Spectral gap of a quantum graph with ten vertices and 13 wires

The wires are AC, BE of length 1; AB, AG, CF, CH, DF of length 2; AD, BF, DI, EF, EG, GJ of length 4. The Hamiltonian is −d²/dx², with ψ continuous and outgoing slopes that add up to zero at each vertex, so λ₁ = 0. Bound the gap λ₂. Does deleting a wire raise it or lower it?

Bounds are rounded outwards (lower ones down, upper ones up). Percentages and ratios come from the printed bounds.

Cutting CH, DI or GJ disconnects the graph, so rearrangement compares it only with an interval of the same length 36 (Nicaise): λ₂ ≥ π²/1296 ≥ 0.00761.

From above, take ψ linear on each wire, with A = −1, B = −1, C = 0, D = 6, E = −2, F = 2, G = −6, H = 0, I = 12, J = −12.

wire | ℓ | ∫ψ′² | ∫ψ | ∫ψ²
AB | 2 | 0 | −2 | 2
AC | 1 | 1 | −1/2 | 1/3
AD | 4 | 49/4 | 10 | 124/3
AG | 2 | 25/2 | −7 | 86/3
BE | 1 | 1 | −3/2 | 7/3
BF | 4 | 9/4 | 2 | 4
CF | 2 | 2 | 2 | 8/3
CH | 2 | 0 | 0 | 0
DF | 2 | 8 | 8 | 104/3
DI | 4 | 9 | 36 | 336
EF | 4 | 4 | 0 | 16/3
EG | 4 | 4 | −16 | 208/3
GJ | 4 | 9 | −36 | 336
all | 36 | 65 | −5 | 2588/3

With its mean removed, λ₂ ≤ 65/(2588/3 − (−5)²/36) = 180/2387 ≤ 0.07541.

On all such functions, ∫ψ′² − 0.075∫ψ² has the diagonal (2.025, 1.575, 1.875, 0.75, 1.275, 1.2, 0.75, 0.45, 0.15, 0.15) and the off-diagonals −1.0125 for ℓ = 1, −0.525 for ℓ = 2 and −0.3 for ℓ = 4. Of its pivots 2.03, 1.44, 1.32, 0.681, 0.528, −0.500, 1.50, 0.392, 0.069, 0.0013, one is negative, so these functions' gap exceeds 0.075. The rest of a general ψ vanishes at the vertices, adds its energy without a cross term, and costs at least π²/16. By Cauchy–Schwarz, 1/λ₂ ≤ 1/0.075 + 16/π², so λ₂ ≥ 0.06686. Dividing the wires into equal elements, the same two arguments give:

length | nodes | lower | upper | width/upper | time
1 | 33 | 0.06882 | 0.06932 | 0.72% | 2 ms
1/2 | 69 | 0.06889 | 0.06902 | 0.19% | 3 ms
1/4 | 141 | 0.068911 | 0.068942 | 0.045% | 10 ms
1/8 | 285 | 0.0689150 | 0.0689226 | 0.011% | 60 ms

On a wire of length ℓ, a solution of energy k² is fixed by its end values, which allows an exact count. The number of levels below k² is Σ⌊kℓ/π⌋ plus the number of negative Gaussian pivots of the vertex matrix with diagonal Σ cot kℓ and off-diagonals −1/sin kℓ.

Here every kℓ is below π, so only the pivots count.

k | pivots, A to J | count
0.26251 | 7.75, 5.51, 5.08, 2.61, 2.04, −1.79, 5.94, 1.51, 0.268, 0.00013 | 1
0.26252 | 7.75, 5.51, 5.08, 2.61, 2.04, −1.79, 5.94, 1.51, 0.268, −9.9×10⁻⁶ | 2

The count alone gives 0.0689115 ≤ λ₂ ≤ 0.0689168, and its lower bound is 9.1 times the first one. The elements' best lower bound is sharper, so in all 0.0689150 ≤ λ₂ ≤ 0.0689168.

Deleting a wire removes both a connection and some length. The same count is repeated for each wire that lies on a loop.

deleted | trial ψ at its vertices | new λ₂ ≥ | new λ₂ ≤ | change of midpoint
AD | −1, 6 | 0.054843 | 0.054844 | −20%
AG | −1, −6 | 0.035394 | 0.035395 | −49%
DF | 6, 2 | 0.041332 | 0.041333 | −40%
EF | −2, 2 | 0.064062 | 0.064063 | −7.0%
EG | −2, −6 | 0.062234 | 0.062235 | −9.7%
BF | −1, 2 | 0.066004 | 0.066005 | −4.2%
CF | 0, 2 | 0.063824 | 0.063825 | −7.4%
AC | −1, 0 | 0.059698 | 0.059699 | −13%
BE | −1, −2 | 0.065519 | 0.065520 | −4.9%
AB | −1, −1 | 0.068983 | 0.068984 | +0.1%

Among these, the largest rise is 0.1%, for AB, and the largest fall is 49%, for AG.